The lowest band of a two-dimensional electron in a reversing magnetic field

H = −∂²/∂x² + (−i∂/∂y − A(x))² + V(x) acts in the continuum plane. The field B = A′ is 1 for x < 0, −0.5 for 0 < x < 1.5, 0.5 for 1.5 < x < 2.5 and 1 for x > 2.5, and A(0) = 0. V is 0.5 for 0 < x < 1.5, and otherwise 0. Enclose E, the bottom of the spectrum.

Bounds are rounded outwards (lower ones down, upper ones up), and the least values of G and the parabolas' minima are rounded down. Gaps come from the printed numbers.

Here A = x, −½x, ½x − 1.5 and x − 2.75 in turn. For ψ = e^(iky)f(x), the potential for f is (A − k)² + V, with lowest level E(k). The commutator of the two velocities gives H ≥ B + V ≥ 0. Keeping some kinetic energy, H ≥ −0.5775∂²/∂x² + 0.65B + V, a potential with steps 0.65, 0.175, 0.325 and 0.65 whose spectrum starts above 0.446.

From above, take f = 45 + 8x − 4x² on −2.5 < x < 4.5, and 0 elsewhere.
x | ∫f² | ∫f′² | ∫Af² | ∫A²f²
−2.5 to 0 | 6625/3 | 2680/3 | −38125/24 | 145625/84
0 to 1.5 | 17289/5 | 24 | −105867/80 | 372033/560
1.5 to 2.5 | 30008/15 | 208/3 | −15448/15 | 119911/210
2.5 to 4.5 | 19456/15 | 2528/3 | 1984/5 | 11808/35
The best k is ⟨A⟩ ≈ −0.3955, with energy 0.2041 + 0.3689 − 0.1564 + 0.1929 (the last from V), so E ≤ 0.610.

At k = −0.4, for any continuous F, expanding ∫(f′ + Ff)² ≥ 0 bounds E(k) by the least of G = F′ − F² + (A + 0.4)² + V.
x | F | G | least
below −1 | 0.08 + 0.9x | 1.0536 + 0.656x + 0.19x² | 0.487
−1 to −0.75 | −0.02 + 0.8x | 0.9596 + 0.832x + 0.36x² | 0.487
−0.75 to −0.5 | −0.05 + 0.76x | 0.9175 + 0.876x + 0.4224x² | 0.498
−0.5 to −0.25 | −0.09 + 0.68x | 0.8319 + 0.9224x + 0.5376x² | 0.505
−0.25 to 0 | −0.12 + 0.56x | 0.7056 + 0.9344x + 0.6864x² | 0.514
0 to 0.25 | −0.12 − 0.04x | 0.6056 − 0.4096x + 0.2484x² | 0.518
0.25 to 0.5 | −0.13 | 0.6431 − 0.4x + 0.25x² | 0.505
0.5 to 0.75 | −0.13 | 0.6431 − 0.4x + 0.25x² | 0.483
0.75 to 1 | −0.13 | 0.6431 − 0.4x + 0.25x² | 0.483
1 to 1.25 | −0.13 | 0.6431 − 0.4x + 0.25x² | 0.493
1.25 to 1.5 | −0.08 − 0.04x | 0.6136 − 0.4064x + 0.2484x² | 0.493
1.5 to 1.75 | −0.8 + 0.44x | 1.01 − 0.396x + 0.0564x² | 0.489
1.75 to 2 | −0.87 + 0.48x | 0.9331 − 0.2648x + 0.0196x² | 0.481
2 to 2.25 | −1.03 + 0.56x | 0.7091 + 0.0536x − 0.0636x² | 0.507
2.25 to 2.5 | −1.21 + 0.64x | 0.3859 + 0.4488x − 0.1596x² | 0.510
2.5 to 2.75 | −1.21 + 0.64x | 4.6984 − 3.1512x + 0.5904x² | 0.493
2.75 to 3 | −1.21 + 0.64x | 4.6984 − 3.1512x + 0.5904x² | 0.497
above 3 | −1.99 + 0.9x | 2.4624 − 1.118x + 0.19x² | 0.818
So E(−0.4) ≥ 0.481, against an uncertified estimate of 0.546.

Outside −3.25 ≤ k ≤ 2.5, |A − k| ≥ 2.5 for 0 ≤ x ≤ 2.5. Any zero of A − k then has 2.5 magnetic lengths of uniform field on each side. Cut out with Neumann ends, that oscillator starts above 0.98|B|, and the potential is higher everywhere else, so E(k) ≥ 0.98. In between, E(k) − k² is a minimum of functions linear in k, so it's concave and lies above its chords. Fine step potentials bound E(k) at each node:
k | E(k) ≥ | parabola below E back to the last node (rounded) | its minimum
−3.25 | 0.999 | – | –
−2.4 | 0.999 | k² + 5.6500k + 8.7990 | 0.818 at −2.83
−1.6 | 0.979 | k² + 3.9750k + 4.7790 | 0.828 at −1.99
−0.7 | 0.613 | k² + 1.8933k + 1.4483 | 0.552 at −0.95
−0.4 | 0.546 | k² + 0.8767k + 0.7367 | 0.544 at −0.44
−0.3 | 0.551 | k² + 0.7500k + 0.6860 | 0.545 at −0.38
0 | 0.642 | k² + 0.6033k + 0.6420 | 0.551 at −0.3
0.5 | 0.876 | k² − 0.0320k + 0.6420 | 0.641 at 0.02
1.2 | 0.987 | k² − 1.5414k + 1.3967 | 0.802 at 0.77
2.5 | 0.999 | k² − 3.6908k + 3.9759 | 0.570 at 1.85
The weakest stretch, −0.7 to −0.4, gives E ≥ 0.544.

Finite elements at k = −0.388 give E ≤ 0.546077. Adding nodes where the bound is weakest, with each E(k) bounded to five places:
nodes | weakest k | lower | gap/max abs(B) | seconds
2 | −0.38 | −7.3 | 7.8 | 0.9
4 | 1.18 | −0.8 | 1.3 | 2
7 | 0.46 | 0.43 | 0.12 | 3
11 | −0.38 | 0.54559 | 4.9e-4 | 4
12 | −0.39 | 0.546013 | 6.4e-5 | 5
With 12 nodes, the parabolas stay above the unrounded upper bound outside [−0.4, −0.3], so any minimizing k lies there.

At k = −0.388, ⟨x⟩ ≈ 1.16, ⟨(A − k)²⟩ ≈ 0.147 and E″ ≈ 1.4, and the regions hold 0.19176, 0.38247, 0.28801 and 0.13776 of the state (uncertified). The band dips at least 0.453 below the bulk Landau level 1.